Levels of the one-dimensional well sech²(x) + sech(x) tanh(x), from integrals of the potential

On the whole line, H = −d²/dx² − g v(x), with v = sech²(x) + sech(x) tanh(x). Write its levels as −κ², with κ₁ > κ₂ > …. Bound κ₁ for g = 0.2, 0.6, 1.6, 3, 5 and 15, using only integrals of v and its derivatives. Relative errors are in brackets.

Bounds are rounded outwards (lower ones down, upper ones up). Percentages come from the printed numbers.

The Faddeev–Zakharov trace identities say that Σκ = I₁ + m₀, Σκ³ = I₃ − 3m₂, Σκ⁵ = I₅ + 5m₄ and Σκ⁷ = I₇ − 7m₆. The I are the Korteweg–de Vries integrals below, and mₙ = −∫₀^∞ kⁿ ln|t(k)| dk/π, where t is the transmission amplitude. Since |t| ≤ 1, the mₙ are moments of a positive measure, and dropping them gives bounds that alternate in direction.

Here v′ = (1 − 2 tanh²(x) − 2 sech(x) tanh(x)) sech(x) and v″ = (−5 tanh(x) + 6 tanh³(x) − 2 sech(x) + 6 sech(x) tanh²(x)) sech(x). Over the whole line, and enclosed in interval arithmetic,
∫v = 2
∫v² = 2
∫v³ = 28/15 ≈ 1.866667
∫v⁴ = 68/35 ≈ 1.942857
∫v′² = 2
∫vv′² = 124/105 ≈ 1.1809524
∫v″² = 6

I₁ = (1/4)∫gv ≈ 0.5000000g
I₃ = (3/16)∫g²v² ≈ 0.3750000g²
I₅ = (5/32)∫(g³v³ − g²v′²/2) ≈ 0.2916667g³ − 0.1562500g²
I₇ = (35/256)∫(g⁴v⁴ − 2g³vv′² + g²v″²/5) ≈ 0.2656250g⁴ − 0.3229167g³ + 0.1640625g²

For g ≤ 1.6 there is exactly one level: I₁ > 0 requires one, a wall at x = 0.95 removes at most one, and a validated node count finds none on either side of it. So κ₁ lies above I₁ and I₅^(1/5) (if I₅ > 0), and below I₃^(1/3) and I₇^(1/7). Cauchy–Schwarz does better: m₂² ≤ m₀m₄ raises the lower bound, and m₄² ≤ m₂m₆ lowers the upper one. Errors are measured from the middle of the node count's interval.
- g = 0.2: the four integrals are about 0.100000, 0.0150000, −0.00391667 and 0.00440417. So κ₁ is above 0.100 (46%), and below 0.247 (32%) and 0.461 (147%). Cauchy–Schwarz leaves 0.124 (33%) to 0.224 (20%), and node counting gives 0.1864 < κ₁ < 0.1865.
- g = 0.6: the four integrals are about 0.300000, 0.135000, 0.00675001 and 0.0237375. So κ₁ is above 0.300 (36%) and 0.368 (22%), and below 0.513 (8.6%) and 0.587 (24%). Cauchy–Schwarz leaves 0.440 (6.8%) to 0.487 (3.1%), and node counting gives 0.4722 < κ₁ < 0.4723.
- g = 1.6: the four integrals are about 0.800000, 0.960000, 0.794667 and 0.838133. So κ₁ is above 0.800 (17%) and 0.955 (1.1%), and below 0.987 (2.2%) and 0.9751 (0.98%). Cauchy–Schwarz leaves 0.9598 (0.60%) to 0.9676 (0.21%), and node counting gives 0.96559 < κ₁ < 0.96560.

With any number of levels, κ₁³ ≤ I₃, κ₁⁷ ≤ I₇ and κ₁² ≥ I₅/I₃. If κ₁³ has to exceed I₃/2, then κ₁⁵ + (I₃ − κ₁³)^(5/3) ≥ I₅ is stronger.
- g = 3: the four integrals are about 1.50000, 3.37500, 6.46875 and 14.2734. So κ₁ is below 1.500 (2.8%) and 1.4620 (0.23%), and above 1.384 (5.1%) and 1.444 (1.0%). As I₁ exceeds the best upper bound, there are at least two levels. Node counting gives 1.45869 < κ₁ < 1.45870, and numerically κ ≈ 1.459 and 0.4587, whose cubes make up 95% of I₃.
- g = 5: the four integrals are about 2.50000, 9.37500, 32.5521 and 129.753. So κ₁ is below 2.11 (5.5%) and 2.0039 (0.20%), and above 1.86 (7.0%) and 1.978 (1.1%). As I₁ exceeds the best upper bound, there are at least two levels. Node counting gives 1.99999 < κ₁ < 2.00001, and numerically κ ≈ 2.000 and 1.000, whose cubes make up 96% of I₃.
- g = 15: the four integrals are about 7.50000, 84.3750, 949.219 and 12394.3. So κ₁ is below 4.39 (16%) and 3.844 (1.7%), and above 3.35 (11%). As I₁ exceeds the best upper bound, there are at least two levels. Node counting gives 3.7802 < κ₁ < 3.7803, and numerically κ ≈ 3.780, 2.780, 1.780 and 0.7802, whose cubes make up 97% of I₃.